Bose–Hubbard model on the sodalite net at fixed chemical potential: moment bootstrap

Each site of the infinite sodalite net (the corners and edges of space-filling truncated octahedra) holds any number of bosons, n = b†b. A site has 4 neighbours.
H = −Σ_⟨ij⟩ (b_i†b_j + h.c.) + 2 Σ n_i(n_i − 1) − Σ n_i.
Bound e, the lowest energy per site over all particle numbers.

Bounds and proved ranges are rounded outwards (lower ends down, upper ends up). Gaps come from the rounded bounds.

For a first lower bound, dropping (b_i − b_j)†(b_i − b_j) ≥ 0 from every bond leaves 2n(n − 1) − 5n on each site. For n = 0, 1, 2, … this convex function starts 0, −5, −6, −3, 4, so e ≥ −6.

Trial states give the upper bounds −3.979 from a mean-field product with ⟨n⟩ = 1.50 and |⟨b⟩| = 1.17; −4.019 from a product of clusters of 4 sites.

The bootstrap works with the moments of a large periodic lattice's ground state, which stays a ground state when averaged over the space group, complex conjugation and the global phase. Let 1 be a neighbour of site 0, and average over the choices. Then
e = −⟨n⟩ + 2⟨b†²b²⟩ − 4⟨b₀†b₁⟩.
Minimizing this under constraints that the ground state obeys gives a lower bound. For any operators O, the matrix ⟨O†O′⟩ is positive (positivity), and ⟨[H, O]⟩ = 0 (stationarity). As no O can lower the energy, the matrix G(O, O′) = ½⟨O†[H, O′] + O′†[H, O]⟩ is positive too (stability). For example,
G(b, b) = ⟨n⟩ − 4⟨b†²b²⟩ + 4⟨b₀†b₁⟩
G(b†, b†) = −1 + 7⟨n⟩ + 4⟨b†²b²⟩ − 4⟨b₀†b₁⟩
G(n, n) = 4⟨b₀†b₁⟩
G(b², b²) = −2⟨b†²b²⟩ − 8⟨b†³b³⟩ + 8⟨b₀†²b₀b₁⟩
G(b†b², b†b²) = −3⟨b†²b²⟩ − 11⟨b†³b³⟩ − 4⟨b†⁴b⁴⟩ + 8⟨b₀†²b₀b₁⟩ + 4⟨b₀†³b₀²b₁⟩
G(b†², b†²) = 4 + 56⟨n⟩ + 50⟨b†²b²⟩ + 8⟨b†³b³⟩ − 16⟨b₀†b₁⟩ − 8⟨b₀†²b₀b₁⟩
G(b, b†b²) = −3⟨b†²b²⟩ − 4⟨b†³b³⟩ + 4⟨b₀†²b₀b₁⟩

The first rung is positivity for the operators 1, b₀², b₀³, and b, b† and n on site 0 and its 4 neighbours. Later rungs add stationarity and stability, which grow with the moments in use, and these groups of operators with their adjoints (not counting any that the first rung has):
hops (8 operators): b_i†b_j, n_j on bonds at site 0
far (20 operators): b within two steps
two-step (32 operators): b_i†b_k for two-step paths that contain site 0
cubics (42 operators): b_i, n_i b_i, n_i b_j, b_i†b_j² on the hops' bonds
pairs (17 operators): b_i², b_i b_j there
quartics (25 operators): b_i†²b_i², b_i†²b_i b_j, n_i n_j there
integers: ⟨O†(n₀ − m)(n₀ − m − 1)O′⟩ is positive, for m = 0…3 and O of degree 2 or less
Each dual certificate is checked in interval arithmetic. Its residual is controlled by a priori bounds ⟨b†ᵏbᵏ⟩ ≤ 2.3, 2.9, 3.8, 6.0, … for k = 1, 2, …, which follow from G(bᵏ, bᵏ) ≥ 0.

Each row keeps the earlier constraints. Where there was a choice, the first column shows the gap that each candidate would leave, and the best was taken. Gaps to −4.019 are relative to the size of the best trial state's hopping energy, which is 5.51.
gap if added | added | moments | largest matrix | e ≥ | gap | seconds (other candidates excluded)
– | first rung | 9 | 6 | −6.126 | 38% | 0.02
– | stationarity and stability | 15 | 6 | −6.126 | 38% | 0.02
hops 8.4%, far 38%, two-step 18%, cubics 13%, pairs 38%, quartics 31%, integers 36% | hops | 54 | 14 | −4.480 | 8.4% | 0.05
far 8.4%, two-step 5.9%, cubics 5.7%, pairs 6.9%, quartics 5.4%, integers 8.4% | quartics | 129 | 39 | −4.316 | 5.4% | 0.1
far 5.3%, two-step 3.5%, cubics 4.8%, pairs 5.4%, integers 5.2% | two-step | 284 | 71 | −4.211 | 3.5% | 0.3
far 3.1%, cubics 3.2%, pairs 3.4%, integers 3.5% | far | 296 | 71 | −4.191 | 3.1% | 0.4
cubics 2.5%, pairs 3.1%, integers 3.1% | cubics | 507 | 71 | −4.159 | 2.5% | 1
pairs 2.5%, integers 2.5% | integers | 519 | 71 | −4.158 | 2.5% | 2
– | pairs | 519 | 71 | −4.158 | 2.5% | 2
The last rung has 55 stationarity equations. Its gap is 5.1%* without quartics, 4.6% without stability, 3.4% without two-step, 3.2% without far, 3.1% without cubics, 2.9% without hops, 2.6% without stationarity and still 2.5% without integers or without pairs. An asterisk means that the solver stalled short of the optimum, and the entry is the best that was certified with those constraints or some of them.

Some optimal moments of the first and last rungs follow. They are uncertified, and quantities at an optimum use their unrounded values. Extremizing a moment on the last rung, with the energy held below the best trial state's, proves a range for it. A dash marks a first-rung moment that isn't in e.
moment | first rung | last rung | proved range
⟨n⟩ | 1.75 | 1.53 | 1.42 to 1.61
⟨b†²b²⟩ | 1.31 | 1.50 | 1.25 to 1.67
⟨b₀†b₁⟩ | 1.75 | 1.41 | 1.27 to 1.47
⟨n₀n₁⟩ | – | 2.23 | 1.92 to 2.45
⟨b†³b³⟩ | – | 0.89 | 0.64 to 1.04
At the last optimum, G(b, b†b²)² ≤ G(b, b) G(b†b², b†b²) reads 1.18² ≤ 1.15 × 3.39. The density is strictly between 1 and 2, which excludes a Mott insulator of integer filling. In all, −4.158 ≤ e ≤ −4.019. Fitted to the last rung's moments, the operator A ≈ b₀ + 0.42n₀b₀ − 0.38 Σ_j b_j + 0.03n₀ Σ_j b_j − 0.033 Σ_j n_j b_j has ⟨A†A⟩ = 0.0013 before rounding, against 1.5 for its first term alone, so its square is a nearly tight constraint.

With stationarity, stability, hops, quartics and two-step added, at other chemical potentials:
coefficient of Σ n | e ≥ | trial state's e | ⟨n⟩
1 | −1.68 | −1.53 | 0.70 to 1.12
0 | −2.82 | −2.64 | 0.96 to 1.39
−2 | −5.88 | −5.65 | 1.50 to 1.93
−3 | −7.81 | −7.57 | 1.77 to 2.19